Choosing N-representability conditions beyond P, Q and G: 8 electrons in 8 orbitals of triplet tetramethyleneethane with its C2–C4–C6–H13 dihedral at 120°

Triplet tetramethyleneethane (C₆H₈, SMILES C=C([CH2])C(=C)[CH2], with its heavy atoms numbered from the left), turned about its C4–C6 bond so that the dihedral C2–C4–C6–H13 is 120° (from 1°). Bond lengths in Å: C4–C5 1.38; C5–H12, C6–H14 1.08. We keep 8 electrons in 8 localized ROHF/6-31G* orbitals of the triplet, and freeze the other 36. Filled in the mean field: 1 = σ(C6–H14), 2 = σ(C5–H12), 3 = π(C4–C5). Half filled: 4 = p(C1) − p(C3), 5 = p(C6). Empty: 6 = π*(C4–C5), 7 = σ*(C6–H14), 8 = σ*(C5–H12).

H = Σ h_pq E_pq + ½ Σ (pq|rs)(E_pq E_rs − δ_qr E_ps), where E_pq = a_p†a_q + b_p†b_q, and a and b annihilate up and down electrons. Our bounds are for this finite model, defined by these rounded integrals, with h_pq = h_qp, (pq|rs) = (qp|rs) = (rs|pq) and all others zero. Repulsion integrals under 8 were replaced by their mean field. All energies are in millihartree.
h11 = −2782, h22 = −2782, h33 = −2411, h44 = −1416, h55 = −2359, h66 = −2158, h77 = −1865, h88 = −1857, h12 = 4, h13 = 32, h14 = −8, h15 = −15, h16 = −14, h17 = −186, h23 = 1, h24 = −1, h25 = 12, h28 = −159, h35 = 29, h36 = 34, h37 = 1, h45 = −6, h48 = −1, h56 = 8, h57 = −2, h58 = 2, h67 = 58, h68 = 3, h78 = −4
(11|11) = 697, (11|22) = 172, (11|33) = 226, (11|44) = 165, (11|55) = 457, (11|66) = 243, (11|77) = 644, (11|88) = 169, (22|22) = 702, (22|33) = 363, (22|44) = 131, (22|55) = 219, (22|66) = 377, (22|77) = 174, (22|88) = 648, (33|33) = 437, (33|44) = 178, (33|55) = 272, (33|66) = 451, (33|77) = 228, (33|88) = 363, (44|44) = 403, (44|55) = 167, (44|66) = 183, (44|77) = 162, (44|88) = 134, (55|55) = 512, (55|66) = 289, (55|77) = 451, (55|88) = 215, (66|66) = 493, (66|77) = 244, (66|88) = 378, (77|77) = 648, (77|88) = 172, (88|88) = 650
(15|15) = 38, (17|17) = 155, (23|23) = 17, (26|26) = 22, (28|28) = 157, (35|35) = 17, (36|36) = 128, (38|38) = 11, (56|56) = 18, (57|57) = 25, (68|68) = 16
(11|13) = 11, (11|14) = 10, (11|16) = 38, (11|35) = −43, (11|36) = 38, (11|37) = −24, (11|56) = 48, (11|67) = 14, (22|15) = 9, (22|16) = −10, (22|17) = 20, (22|25) = −13, (22|35) = 39, (22|36) = −102, (22|37) = 16, (22|56) = −40, (22|67) = −10, (33|13) = −8, (33|16) = −14, (33|17) = 30, (33|28) = 71, (33|35) = 25, (33|36) = 9, (33|37) = 17, (33|56) = −24, (44|28) = 14, (44|36) = 25, (55|16) = 15, (55|17) = 100, (55|28) = 15, (55|35) = −45, (55|36) = 34, (55|37) = −11, (55|56) = 48, (55|67) = 15, (66|13) = −9, (66|16) = −15, (66|17) = 36, (66|28) = 80, (66|34) = 8, (66|35) = 22, (66|36) = 26, (66|37) = 17, (66|56) = −24, (77|13) = 9, (77|14) = 9, (77|16) = 33, (77|17) = −10, (77|28) = 8, (77|35) = −42, (77|36) = 37, (77|37) = −25, (77|56) = 47, (77|67) = 13, (88|15) = 8, (88|16) = −10, (88|17) = 19, (88|25) = −11, (88|35) = 39, (88|36) = −99, (88|37) = 17, (88|56) = −39, (88|67) = −9
(13|17) = −9, (13|36) = −9, (15|57) = 26, (17|35) = −12, (17|56) = 15, (17|67) = 13, (23|26) = −19, (23|38) = 12, (23|68) = −14, (26|38) = −13, (26|68) = 17, (28|35) = 14, (28|36) = −33, (28|56) = −14, (35|36) = −24, (35|56) = −15, (36|56) = 21, (36|67) = 12, (38|68) = −13

How cheaply can we bound the energy E of the lowest triplet to within 1? The variational 2-RDM (two-electron reduced density matrix) lower bound, or bootstrap, is a semidefinite program. Its unknowns are the one- and two-body moments (expectation values), and it minimizes ⟨H⟩ under conditions that the true state meets. The moments that it finds, the minimizer, need not be those of any state. They can be taken real, and averaged over spin rotations. For an open shell, averaging over rotations makes the program smaller but the bound weaker. We start with the sum rules ⟨N⟩ = 8, ⟨E_pq N⟩ = 8⟨E_pq⟩ and ⟨S²⟩ = 2, and with ⟨O†O⟩ ≥ 0 for every O that removes two electrons (the P condition), adds two (Q) or moves one (G). At each step we try further conditions, going on to larger ones, up to a limit, if none gains much. We shortlist them by their results, and from that list keep the cheapest that meets the target, or else the cheapest that gains at least half as much as the best.

For orbital 1, say, α1 = a1†a1, β1 = b1†b1, α1′ = 1 − α1, n1 = E11, m1 = 2 − n1, S1 is its spin, and z1, s1 and d1 project on zero, single and double occupation. A configuration lists the number of electrons in each orbital. The upper bound comes from a truncated configuration-interaction (CI) trial state, here multireference CISD (up to two electrons moved from 22211000 or 22011200), at −11980.38. Its main configurations, with their weights rounded down, are 22211000 94.2%, 22011200 3.0%, 02211020 0.69%, 20211002 0.68%, 22111100 0.47%, 22012100 0.20%. We build several such states with the help of full CI, which is affordable here, and pick one with a small error. Full CI also guides the search, by showing how much is left to gain. Numbers are computed in floating point unless they are called proved. Proved bounds are rounded outwards. Unproved energies and gains can be off by 1 in their last digit, as we round them so that they add up. Working uses the printed numbers, an expectation value given without working uses the unrounded moments, and a 0 may be a small number rounded.

Step 1. P, Q and G give −11986.75, which leaves a gap of 6.37. We show a few of the moments, rounded, in units of 10⁻⁴. We mostly pick ones that differ a lot from the trial state's, or that a test below depends on.
moment | meaning | trial state | minimizer
z3 | π(C4–C5) empty | 333 | 382
S3·S4 | spin correlation of π(C4–C5) and orbital 4 | 13 | 158
S3·S5 | spin correlation of π(C4–C5) and p(C6) | −21 | −242
S4·S6 | spin correlation of orbital 4 and π*(C4–C5) | 13 | 123
S5·S6 | spin correlation of p(C6) and π*(C4–C5) | −28 | −198
E65 | an electron from p(C6) to π*(C4–C5) | −204 | −438
E71² | a pair from σ(C6–H14) to σ*(C6–H14) | −1666 | −1819
Against the trial state, the minimizer changes the terms of H that move no electrons by +12.7. Among the others, it saves most on moving an electron from p(C6) to π*(C4–C5) (−2.5), then a pair from σ(C6–H14) to σ*(C6–H14) (−2.4), then an electron from π(C4–C5) to p(C6) (−2.2).

To find the numbered tests, we scan thousands of simple inequalities at the minimizer, and pick a few that it breaks, favouring short ones with a large estimated gain.

(1) The spin of orbital 4 can couple to π(C4–C5) only while that holds one electron, and S3·S4 is −¾ in a singlet and ¼ in a triplet. So S3·S4 ≤ ¼ s3.
⟨¼ s3 − S3·S4⟩ = ¼(93) − 158 ≈ −135, which is impossible. The trial state gives 6.6.

(2) W = S3·S5 − S3·S4 vanishes unless π(C4–C5) has an unpaired electron. If only orbital 5 has one too, W ≥ −¾, and if only 4 has, W ≥ −¼. If both have, W is 0 in the quartet and ±½√3 in the doublets. So, rounding down, W ≥ −⅞ s3.
⟨⅞ s3 + S3·S5 − S3·S4⟩ = ⅞(93) + (−242) − 158 ≈ −319, which is impossible. The trial state gives 36.

(3) X = α5 + α6 − α3′ takes integer values, so X(X − 1) ≥ 0.
⟨½X(X − 1)⟩ = ⟨α3′ − α3′α5 − α3′α6 + α5α6⟩ = 429 − 312 − 380 + 128 = −135, which is impossible. The trial state gives 4.

Erdahl's T1 condition is ⟨O†O + OO†⟩ ≥ 0 for any sum O of products of three annihilators. The three-body terms cancel. T2 is like T1, but for products of a creator followed by two annihilators. T2′ extends T2 by letting each of its two squares add its own single annihilators, on any of the same orbitals, to O. Braces limit O to some orbitals. Three sets in braces give the orbitals for each of O's three factors. Doublet or quartet limits O to that spin. We can ask that a few orbitals have a positive reduced density matrix, with only the electron numbers and spins that the other orbitals can complete. Its higher moments are new unknowns, shared with any other condition on those orbitals.
A condition's cost is its number of Lagrange multipliers: one for an equation or inequality, and r(r + 1)/2 for each spin block with r rows, which makes 6304 for P, Q and G. Its least eigenvalue is that of its matrix at the current minimizer, in the moments' units, with a row for each distinct product of operators. Its gain is the rise in the bound when we add it and solve again. A density matrix has a row for each allowed state. Higher moments are chosen to make the least eigenvalue as large as possible, even where kept conditions share them.
To search for good orbitals for a type of condition, we estimate the gains of many choices, solve with up to three of the most promising, and list the best. Other candidates may just take the orbitals of a numbered test. In all we solve with 15 conditions, and list 11.
condition | cost | least eigenvalue | gain
(3) alone | 1 | – | 0.38
(1) alone | 1 | – | 0.05
(1) for every choice of orbitals | 56 | – | 0.40
T2′ on {3,5} | 81 | −123 | 0.15
density matrix of {1,5,7} | 105 | −4.6 | 1.58
density matrix of {3,4,5} | 105 | −24 | 0.24
density matrix of {3,5,6} | 105 | −9.5 | 0.78
T1 on {1,5,6,7} | 220 | −45 | 1.06
density matrices of all pairs | 420 | −68 | 0.51
doublet T1 on {5,7}{1,3,5,6}{1,5,6,7} | 465 | −63 | 1.67
quartet T2 on {1,5,6,7}†{1,5,6,7}{3,5,6,7} | 820 | −124 | 1.49
We keep the density matrix of {1,5,7}, and the gap falls to 4.79.

Step 2.
moment | meaning | trial state | minimizer
z3 | π(C4–C5) empty | 333 | 387
S3·S4 | spin correlation of π(C4–C5) and orbital 4 | 13 | 151
S3·S5 | spin correlation of π(C4–C5) and p(C6) | −21 | −224
S5·S6 | spin correlation of p(C6) and π*(C4–C5) | −28 | −192
E65 | an electron from p(C6) to π*(C4–C5) | −204 | −429

(4) The spin of π(C4–C5) can't pair fully with σ(C5–H12) and p(C6) at once. They have spin j ≤ 1, and its product with a spin ½ is at least −(j + 1)/2. So S3·(S2 + S5) ≥ −s3.
⟨s3 + S2·S3 + S3·S5⟩ = 92 + (−7) + (−224) = −139, which is impossible. The trial state gives 50. Mixing in 139/189 ≈ 74% of the trial state would repair it, so alone it can close at most that much of the gap.

(5) X = β1′ + α5 + α6 − α1′ − α3′ takes integer values, so X(X − 1) ≥ 0.
⟨½X(X − 1)⟩ = ⟨α1′ + α3′ − α1′β1′ + α1′α3′ − β1′α3′ − α1′α5 + β1′α5 − α1′α6 + β1′α6 − α3′α5 − α3′α6 + α5α6⟩ = 96 + 433 − 82 + 40 − 42 − 52 + 46 − 40 + 41 − 308 − 384 + 135 = −117, which is impossible. The trial state gives 10.3.

(6) While orbital 4 holds one electron, the other orbitals have spin ½ or 3/2, to make 1 in all. Then S4·S = ½(S² + S4² − (S − S4)²) is 1 or −½. So S4·S ≤ s4.
⟨S4·S⟩ = ⟨¾ s4 + S1·S4 + S2·S4 + S3·S4 + S4·S5 + S4·S6 + S4·S7 + S4·S8⟩ = ¾(9998) + 21 + 14 + 151 + 2472 + 114 + 31 + 41 = 10342.5
⟨s4 − S4·S⟩ = 9998 − 10342.5 = −344.5, which is impossible. The trial state gives 0.

We solve with 18 conditions, and list 12. From a long list like this one we also drop some at random, but never the best of all.
condition | cost | least eigenvalue | gain
(6) alone | 1 | – | 0.26
(5) alone | 1 | – | 0.27
(4) alone | 1 | – | 0.08
(6) for every choice of orbitals | 8 | – | 0.28
density matrix of {3,5,6} | 105 | −8.9 | 0.67
density matrix of {2,3,5} | 105 | −7.0 | 0.18
quartet T2 on {3,5,6,7} | 300 | −144 | 0.62
density matrices of all pairs | 420 | −65 | 0.40
doublet T1 on {5,7}{1,3,5,6}{1,5,6,7} | 465 | −67 | 0.54
T1 on {2,3,5,6,8} | 875 | −124 | 2.11
doublet T1 on {2,3}{2,3,6,8}{3,4,5,6,8} | 903 | −151 | 1.37
density matrix of {1,3,5,6} | 943 | −2.5 | 0.93
We keep T1 on {2,3,5,6,8}, and the gap falls to 2.68.

Step 3.
moment | meaning | trial state | minimizer
S3·S4 | spin correlation of π(C4–C5) and orbital 4 | 13 | 101
S4·S6 | spin correlation of orbital 4 and π*(C4–C5) | 13 | 88
E76 | an electron from π*(C4–C5) to σ*(C6–H14) | −60 | −123
E71² | a pair from σ(C6–H14) to σ*(C6–H14) | −1666 | −1769
E65E76 | electrons from p(C6) to π*(C4–C5) and from π*(C4–C5) to σ*(C6–H14) | 6 | 129

(7) This tests the amplitude for moving an electron from π*(C4–C5) to σ*(C6–H14) with the T2 operators u = b6†a6a7, v = b7†a5a7 and w = b7†a6a7, writing (u,v) for ⟨u†v + vu†⟩.
(u,u) = ⟨α6β6′α7 + α6′β6α7′⟩ = ⟨β6 − α6β6 + α6α7 − β6α7⟩ = 397 − 337 + 26 − 29 = 57
(v,v) = ⟨α5α7β7′ + α5′α7′β7⟩ = ⟨β7 + α5α7 − α5β7 − α7β7⟩ = 96 + 45 − 54 − 81 = 6
(w,w) = ⟨α6α7β7′ + α6′α7′β7⟩ = ⟨β7 + α6α7 − α6β7 − α7β7⟩ = 96 + 26 − 29 − 81 = 12
(u,v) = ⟨−a6†b7†b6a5⟩ = −27
(u,w) = ⟨b7†b6 − b7†b6α6 − b7†b6α7⟩ = −61 − (−22) − 2 = −41
(v,w) = ⟨a6†a5α7 − a6†a5β7⟩ = −5 − (−4) = −1
For O = u + v + w, (O,O) = 57 + 6 + 12 + 2(−27) + 2(−41) + 2(−1) = −63, which is impossible. The trial state gives 39.

(8) The spin of orbital 4 can couple to π*(C4–C5) only while that holds one electron. So S4·S6 ≤ ¼ s6.
⟨¼ s6 − S4·S6⟩ = ¼(120) − 88 = −58, which is impossible. The trial state gives 9.7. So alone it can close at most 58/67.7 ≈ 86% of the gap.

We solve with 15 conditions, and list 10.
condition | cost | least eigenvalue | gain
(8) alone | 1 | – | 0.00
density matrix of {4,6} | 15 | −30 | 0.01
density matrix of {1,6,7} | 105 | −1.2 | 0.45
doublet T1 on {1,6}{3,5,7}{5,6,7} | 325 | −56 | 0.29
(7) for every choice of orbitals | 336 | – | 0.03
T2 on {5,6,7} | 423 | −28 | 0.08
T2′ on {5,6,7} | 606 | −28 | 0.08
quartet T2 on {3,5,6,7}†{1,5,6,7}{3,5,6,7} | 820 | −37 | 0.48
T1 on {1,3,5,6,7} | 875 | −60 | 0.78
doublet T1 on {2,3}{2,3,6,8}{3,4,5,6,8} | 903 | −99 | 0.02
The last addition has cut the gain of doublet T1 on {2,3}{2,3,6,8}{3,4,5,6,8} from 1.37 to 0.02. We keep the density matrix of {1,6,7}, and the gap falls to 2.23.

Step 4.
moment | meaning | trial state | minimizer
m3n6 | holes in π(C4–C5) times electrons in π*(C4–C5) | 1366 | 1446
m3n7 | holes in π(C4–C5) times electrons in σ*(C6–H14) | 19 | 72
S3·S4 | spin correlation of π(C4–C5) and orbital 4 | 13 | 118
S4·S6 | spin correlation of orbital 4 and π*(C4–C5) | 13 | 100
E71² | a pair from σ(C6–H14) to σ*(C6–H14) | −1666 | −1745
Against the trial state, the minimizer changes the terms of H that move no electrons by +5.54. Among the others, it saves most on moving a pair from σ(C6–H14) to σ*(C6–H14) (−1.22), then an electron from π(C4–C5) to π*(C4–C5) (−0.96), then a pair from σ(C5–H12) to σ*(C5–H12) (−0.91).

(9) X = α5 + α6 + α7 − α1′ − α3′ takes integer values, so X(X − 1) ≥ 0.
⟨½X(X − 1)⟩ = ⟨α1′ + α3′ + α1′α3′ − α1′α5 − α1′α6 − α1′α7 − α3′α5 − α3′α6 − α3′α7 + α5α6 + α5α7 + α6α7⟩ = 94 + 405 + 13 − 51 − 17 − 84 − 227 − 356 − 21 + 180 + 45 + 10 = −9, which is impossible. The trial state gives 3. So alone it can close at most 9/12 ≈ 75% of the gap.

(10) This tests the spins and occupations of π(C4–C5), orbital 4 and π*(C4–C5) with the T2 operators u = a4†a3a6, v = b4†a3b6 and w = b4†b3a6.
(u,u) = ⟨α3α4′α6 + α3′α4α6′⟩ = ⟨α6 + α3′α4 − α3′α6 − α4α6⟩ = 390 + 165 − 356 − 230 = −31, which is already impossible
(v,v) = ⟨α3β4′β6 + α3′β4β6′⟩ = ⟨β6 + α3′β4 − α3′β6 − β4β6⟩ = 390 + 243 − 367 − 230 = 36
(w,w) = ⟨β3β4′α6 + β3′β4α6′⟩ = ⟨α6 + β3′β4 − β3′α6 − β4α6⟩ = 390 + 165 − 367 − 163 = 25
(u,v) = ⟨a4†b6†b4a6⟩ = −67
(u,w) = ⟨a3†b4†b3a4⟩ = −79
(v,w) = ⟨−a3†b6†b3a6⟩ = 11
For O = 2u + v + w, (O,O) = 4(−31) + 36 + 25 + 4(−67) + 4(−79) + 2(11) = −625, which is impossible. The trial state gives 80.

We solve with 13 conditions, and list 8.
condition | cost | least eigenvalue | gain
(9) alone | 1 | – | 0.02
density matrix of {3,4,6} | 105 | −12 | 0.04
quartet T2 on {3,5,6}†{1,6,7}{3,6,7} | 171 | −21 | 0.18
T2 on {3,4,6} | 423 | −123 | 0.02
doublet T1 on {1,5,6}{3,5,6}{3,5,7} | 465 | −43 | 0.30
T2′ on {2,6,8} | 606 | −2.2 | 0.06
T1 on {1,3,5,6,7} | 875 | −45 | 0.44
density matrix of {1,5,6,7} | 943 | −0.88 | 0.30
We keep doublet T1 on {1,5,6}{3,5,6}{3,5,7}, and the gap falls to 1.93.

Step 5.
moment | meaning | trial state | minimizer
S3·S4 | spin correlation of π(C4–C5) and orbital 4 | 13 | 121
S3·S7 | spin correlation of π(C4–C5) and σ*(C6–H14) | 0 | −20
S4·S6 | spin correlation of orbital 4 and π*(C4–C5) | 13 | 103
E71² | a pair from σ(C6–H14) to σ*(C6–H14) | −1666 | −1727
E82² | a pair from σ(C5–H12) to σ*(C5–H12) | −1658 | −1716

(11) This tests the spins and occupations of π(C4–C5), orbital 4 and σ*(C6–H14) with the T2 operators u = b3†a3b4 and v = b7†b4a7.
(u,u) = ⟨α3β3′β4 + α3′β3β4′⟩ = ⟨α3′ − α3′β3′ − α3′β4 + β3′β4⟩ = 398 − 346 − 241 + 160 = −29, which is already impossible
(v,v) = ⟨β4α7β7′ + β4′α7′β7⟩ = ⟨β7 + β4α7 − β4β7 − α7β7⟩ = 94 + 37 − 60 − 76 = −5, which is already impossible
(u,v) = ⟨a3†b7†b3a7⟩ = 14
For O = u − v, (O,O) = −29 + (−5) − 2(14) = −62, which is impossible. The trial state gives 42.

We solve with 25 conditions, and list 12.
condition | cost | least eigenvalue | gain
(11) with any coefficients | 3 | −34 | 0.00
doublet T1 on {4}{3,4}{5,6} | 21 | −124 | 0.04
T2 on {3,7}†{4}{3,7} | 46 | −111 | 0.01
T2′ on {2,6,8} | 606 | −2.3 | 0.06
quartet T2 on {1,3,6,7}†{1,5,6,7}{3,5,6,7} | 820 | −16 | 0.08
T1 on {1,3,4,6,7} | 875 | −130 | 0.11
doublet T1 on {4,6}{1,4,6,8}{1,2,3,4,5,7} | 2016 | −146 | 0.15
T1 on {1,3,4,5,6,7} | 2695 | −163 | 0.29
T1 on {1,2,3,4,5,6,7} | 6958 | −164 | 0.34
T2′ on {1,3,5,6,7} | 10455 | −33 | 0.42
all of T1 | 15792 | −165 | 0.61
T2′ on {1,3,5,6,7}†{3,5,6,7}{1,3,4,6,7} | 16513 | −191 | 0.44
We keep T1 on {1,2,3,4,5,6,7}, and the gap falls to 1.59.

Step 6.
moment | meaning | trial state | minimizer
d8 | σ*(C5–H12) doubly occupied | 71 | 75
S2·S4 | spin correlation of σ(C5–H12) and orbital 4 | 0 | 39
S4·S8 | spin correlation of orbital 4 and σ*(C5–H12) | 0 | 33
E71² | a pair from σ(C6–H14) to σ*(C6–H14) | −1666 | −1723
E82² | a pair from σ(C5–H12) to σ*(C5–H12) | −1658 | −1716

(12) W = S6·S8 − S4·S8 vanishes unless σ*(C5–H12) has an unpaired electron. If only orbital 6 has one too, W ≥ −¾, and if only 4 has, W ≥ −¼. If both have, W is 0 in the quartet and ±½√3 in the doublets. So, rounding down, W ≥ −⅞ s8.
⟨⅞ s8 + S6·S8 − S4·S8⟩ = ⅞(20) + (−14) − 33 = −29.5, which is impossible. The trial state gives 4.4.

We solve with 9 conditions, and list 8.
condition | cost | least eigenvalue | gain
(12) alone | 1 | – | 0.01
density matrices of all pairs | 420 | −17 | 0.02
T2′ on {2,4,6,8} | 2928 | −45 | 0.06
quartet T2 on {1,2,3,5,6,7}†{1,3,5,6,7,8}{2,3,5,6,7,8} | 8001 | −8.2 | 0.16
quartet T2 on {1,2,3,5,6,7}†{1,3,4,5,6,7,8}{2,3,4,5,6,7,8} | 14196 | −8.7 | 0.17
doublet T1 | 14196 | −52 | 0.21
all of T1 | 15792 | −52 | 0.27
T2 on {2,3,4,5,6,7,8}†{2,6,8}{1,2,3,4,5,8} | 30765 | −51 | 0.19
We keep quartet T2 on {1,2,3,5,6,7}†{1,3,5,6,7,8}{2,3,5,6,7,8}, and the gap falls to 1.43.

Step 7.
moment | meaning | trial state | minimizer
S2·S4 | spin correlation of σ(C5–H12) and orbital 4 | 0 | 41
S3·S4 | spin correlation of π(C4–C5) and orbital 4 | 13 | −5
S4·S8 | spin correlation of orbital 4 and σ*(C5–H12) | 0 | 35
E71² | a pair from σ(C6–H14) to σ*(C6–H14) | −1666 | −1721
E82² | a pair from σ(C5–H12) to σ*(C5–H12) | −1658 | −1715
Against the trial state, the minimizer changes the terms of H that move no electrons by +3.63. Among the others, it saves most on moving a pair from σ(C5–H12) to σ*(C5–H12) (−0.89), then a pair from σ(C6–H14) to σ*(C6–H14) (−0.85), then an electron from π(C4–C5) to π*(C4–C5) (−0.71).

(13) This tests a diagonal element of T2 on σ(C5–H12), orbital 4 and σ*(C5–H12), with u = a4†a2a8.
(u,u) = ⟨α2α4′α8 + α2′α4α8′⟩ = ⟨α8 + α2′α4 − α2′α8 − α4α8⟩ = 85 + 30 − 82 − 54 = −21, which is impossible. The trial state gives 3.1.

condition | cost | least eigenvalue | gain
(13) alone | 1 | – | 0.01
density matrices of all pairs | 420 | −18 | 0.01
T2 on {2,4,8} | 423 | −47 | 0.01
doublet T1 | 14196 | −53 | 0.12
all of T1 | 15792 | −53 | 0.16
quartet T2 | 25200 | −8.7 | 0.09
We keep doublet T1, and the gap falls to 1.31.

Step 8.
moment | meaning | trial state | minimizer
m1m2 | holes in σ(C6–H14) times holes in σ(C5–H12) | 0 | 52
m2n7 | holes in σ(C5–H12) times electrons in σ*(C6–H14) | 0 | 50
m3n6 | holes in π(C4–C5) times electrons in π*(C4–C5) | 1366 | 1405
S5·S6 | spin correlation of p(C6) and π*(C4–C5) | −28 | −43
E82² | a pair from σ(C5–H12) to σ*(C5–H12) | −1658 | −1715

(14) X = α5 + α6 + α8 − α2′ − α3′ takes integer values, so X(X − 1) ≥ 0.
⟨½X(X − 1)⟩ = ⟨α2′ + α3′ + α2′α3′ − α2′α5 − α2′α6 − α2′α8 − α3′α5 − α3′α6 − α3′α8 + α5α6 + α5α8 + α6α8⟩ = 86 + 391 + 6 − 46 − 8 − 81 − 218 − 347 − 8 + 176 + 44 + 3 = −2, which is impossible. The trial state gives 1.1. So alone it can close at most 2/3.1 ≈ 65% of the gap.

We solve with 6 conditions, and list 5.
condition | cost | least eigenvalue | gain
(14) alone | 1 | – | 0.02
density matrices of all pairs | 420 | 0.02 | 0.00
density matrix of {1,3,5,7} | 943 | −0.07 | 0.06
all of T1 | 15792 | −2.0 | 0.04
T2′ on {2,3,5,6,7,8} | 30201 | −10 | 0.25
We keep T2′ on {2,3,5,6,7,8}, and the gap falls to 1.06.

We stop here, at our limit of eight steps.

These eight additions cost 60906, and fall short of the target. Leaving out each addition in turn would lose 0.01, 0.00, 0.01, 0.00, 0.00, 0.02, 0.05 and 0.25. For comparison, P, Q and G would leave 1.46 with all of T1 at a cost of 15792, or 0.72 with all of T2′ at a cost of 164856.

For the member of the multiplet with Sz = S, which S₊ annihilates, instead of the average over rotations, P, Q and G alone would cost 18200 and leave an energy gap of 2.91.

For the conditions that we kept, the Lagrange multipliers write H as a constant plus terms with nonnegative expectation values (a sum-of-squares certificate, too long to print). Rounding them and the trial state, checking in exact arithmetic and rounding the result outwards proves −11981.44 ≤ E ≤ −11980.38.
Evaluating the certificate in the trial state shows where the remaining gap is, rounded so as to add up: 0.05 in P, 0.04 in Q, 0.41 in G, 0.02 in the density matrix of {1,5,7}, 0.02 in the density matrix of {1,6,7}, 0.03 in quartet T2 on {1,2,3,5,6,7}†{1,3,5,6,7,8}{2,3,5,6,7,8}, 0.14 in doublet T1 and 0.35 in T2′ on {2,3,5,6,7,8}. The other conditions have under 0.01 each. Full CI gives −11981.02, so 0.64 of the gap is the trial state's own error.